Onsager's bound for 60 fermions with twelve internal states around a charge 60

In atomic units and in the continuum, 60 fermions of unit mass, each with twelve internal states, around a fixed charge 60 have H = Σ (pᵢ²/2 − 60/rᵢ) + Σ 1/rᵢⱼ, with 1770 pairs. Bound the lowest energy E.

Final and intermediate bounds are rounded outwards (lower ones down, upper ones up), with their coefficients rounded in the safe direction. Gaps and percentages come from the printed numbers.

1. Bare shells. The repulsion is positive and can be dropped. The levels −1800/n², with 12n² places each, fill as 12, 48, so E ≥ −1800·(12 + 48/4) = −43200.

2. Screened shells. Let v = δ/(e^(δr) − 1). Lowering the centrifugal 1/r² to v² + δv makes −60v solvable (Eckart), with levels −(60/n − nδ/2)²/2 for all ℓ < n. Once n²δ ≥ 120 a level counts as 0, which is higher. Their filled sum is at least
S = −6(60 − δ/2)² − 24(30 − δ)² = −43200 + 1800δ − 51δ²/2.
A cloud with potential Q(1/r − v) turns p²/2 − 60/r into Q/60 of the screened operator plus 1 − Q/60 of the bare one, and each is filled separately.

3. One kernel for everything. The kernel w = 1/r − v has a positive Fourier transform (Mathieu's inequality), and w(0) = δ/2. So the w-energy of 60 unit charges and a central −Q, self-energies included, isn't negative: Σ 1/rᵢⱼ ≥ QΣ w(rᵢ) − (60 + Q²)δ/4. Here and below, the rows show the best Q from a scan of integers, and a few others.
Q = 30: E ≥ (1/2)S − (1/2)·43200 − (60/4 + 900/4)δ ≥ −43200 + 660δ − 12.75δ², at least −34660 for δ = 26.
Q = 40: E ≥ (2/3)S − (1/3)·43200 − (60/4 + 1600/4)δ ≥ −43200 + 785δ − 17δ², at least −34140 for δ = 23.
Q = 60: E ≥ S − (60/4 + 3600/4)δ ≥ −43200 + 885δ − 25.5δ², at least −35530 for δ = 17.

4. Onsager's inequality. The kernel (1 − e^(−μr))/r < 1/r is positive definite, and completing its square about a potential u(r)/r with u(0) = 0 gives Σ 1/rᵢⱼ ≥ Σ u(rᵢ)/rᵢ − ½∫(u′² + u″²/μ²)dr − 30μ. For u = Q(1 − rv) the integral term is Q²(δ + δ³/(5μ²))(15 − π²)/36, and (15 − π²)/36 < 1/7. The best μ/δ is near (Q²/525)^(1/3).
Q = 30, μ = 1.2δ: E ≥ (1/2)S − (1/2)·43200 − (900/7 + 900/(35·1.2²) + 60·1.2/2)δ ≥ −43200 + 717.5δ − 12.75δ², at least −33110 for δ = 28.
Q = 45, μ = 1.6δ: E ≥ (3/4)S − (1/4)·43200 − (2025/7 + 2025/(35·1.6²) + 60·1.6/2)δ ≥ −43200 + 990.1δ − 19.13δ², at least −30390 for δ = 26.
Q = 60, μ = 1.9δ: E ≥ S − (3600/7 + 3600/(35·1.9²) + 60·1.9/2)δ ≥ −43200 + 1200δ − 25.5δ², at least −29090 for δ = 24.

5. A trial state. For this bound, take the filling 1s¹² 2p³⁶ 2s¹², which needn't be the atom's own. Average over determinants and drop exchange. By Newton's theorem each pair repels by at most ⟨1/r⟩ of its later member, so each subshell sees a point charge Z* and can be hydrogenic. Within a nodeless one there is a further factor 1 − C(4n, 2n)/16ⁿ, at most 5/8 for 1s and 0.73 for 2p. Some combination of hydrogenic 1s and 2s is orthogonal to the 1s already chosen, and serves as 2s with energy at most −Z*²/8.
1s¹²: Z* = 60 − 5.5·5/8 = 56.5625, energy −12·56.5625²/2 ≤ −19195
2p³⁶: Z* = 60 − 12 − 17.5·0.73 = 35.225, energy −36·35.225²/8 ≤ −5583
2s¹²: Z* = 60 − 48 − 5.5 = 6.5, energy −12·6.5²/8 ≤ −63
The sum is −24841, and rounding up, E ≤ −24840.

Result: −29090 ≤ E ≤ −24840. Relative to the trial state's total binding, 24840, the gaps are 73.9% (no repulsion), 37.4% (Onsager, one kernel) and 17.1% (Onsager). Screening with Q = 60 closes 76.9% of the first gap.

Uncertified slack: at Q = 60 and δ = 24 the true one-particle levels are 1s¹² −1152, 2s¹² −18, with 36 left near zero. They sum to about −14040, against S ≈ −14688, so step 2 loses 648. A numerical mean field with exchange gives −25669, which is 829 below the trial bound. That leaves 2773 of the gap 4250 to Onsager's step and that estimate's own error.

Second case. 60 fermions of unit mass, each with twelve internal states, around a fixed charge 69 have H = Σ (pᵢ²/2 − 69/rᵢ) + Σ 1/rᵢⱼ, with 1770 pairs.

1. Bare shells. The levels −4761/(2n²), with 12n² places each, fill as 12, 48, so E ≥ −(4761/2)·(12 + 48/4) ≥ −57140.

2. Screened shells. Their filled sum is at least
S = −6(69 − δ/2)² − 24(69/2 − δ)² = −57132 + 2070δ − 51δ²/2.

3. Onsager's inequality. The kernel (1 − e^(−μr))/r < 1/r is positive definite, and completing its square about a potential u(r)/r with u(0) = 0 gives Σ 1/rᵢⱼ ≥ Σ u(rᵢ)/rᵢ − ½∫(u′² + u″²/μ²)dr − 30μ. The best μ/δ is near (Q²/525)^(1/3).
Q = 30, μ = 1.2δ: E ≥ (10/23)S − (13/23)·57140 − (900/7 + 900/(35·1.2²) + 60·1.2/2)δ ≥ −57140 + 717.5δ − 11.09δ², at least −45540 for δ = 32.
Q = 45, μ = 1.6δ: E ≥ (15/23)S − (8/23)·57140 − (2025/7 + 2025/(35·1.6²) + 60·1.6/2)δ ≥ −57140 + 990.1δ − 16.64δ², at least −42420 for δ = 30.
Q = 60, μ = 1.9δ: E ≥ (20/23)S − (3/23)·57140 − (3600/7 + 3600/(35·1.9²) + 60·1.9/2)δ ≥ −57140 + 1200δ − 22.18δ², at least −40910 for δ = 27.
Q = 69, μ = 2.1δ: E ≥ S − (4761/7 + 4761/(35·2.1²) + 60·2.1/2)δ ≥ −57140 + 1296δ − 25.5δ², at least −40680 for δ = 25.

4. A trial state.
1s¹²: Z* = 69 − 5.5·5/8 = 65.5625, energy −12·65.5625²/2 ≤ −25790
2p³⁶: Z* = 69 − 12 − 17.5·0.73 = 44.225, energy −36·44.225²/8 ≤ −8801
2s¹²: Z* = 69 − 48 − 5.5 = 15.5, energy −12·15.5²/8 ≤ −360
The sum is −34951, and rounding up, E ≤ −34950.

Result: −40680 ≤ E ≤ −34950. Relative to the trial state's total binding, 34950, the gaps are 63.5% (no repulsion) and 16.4% (Onsager). Screening with Q = 69 closes 74.2% of the first gap.

Uncertified slack: at Q = 69 and δ = 25 the true one-particle levels are 1s¹² −1596, 2s¹² −45, 2p³⁶ −8.9. They sum to about −20012, against S ≈ −21319, so step 2 loses 1307. A numerical mean field with exchange gives −36241, which is 1291 below the trial bound. That leaves 3132 of the gap 5730 to Onsager's step and that estimate's own error.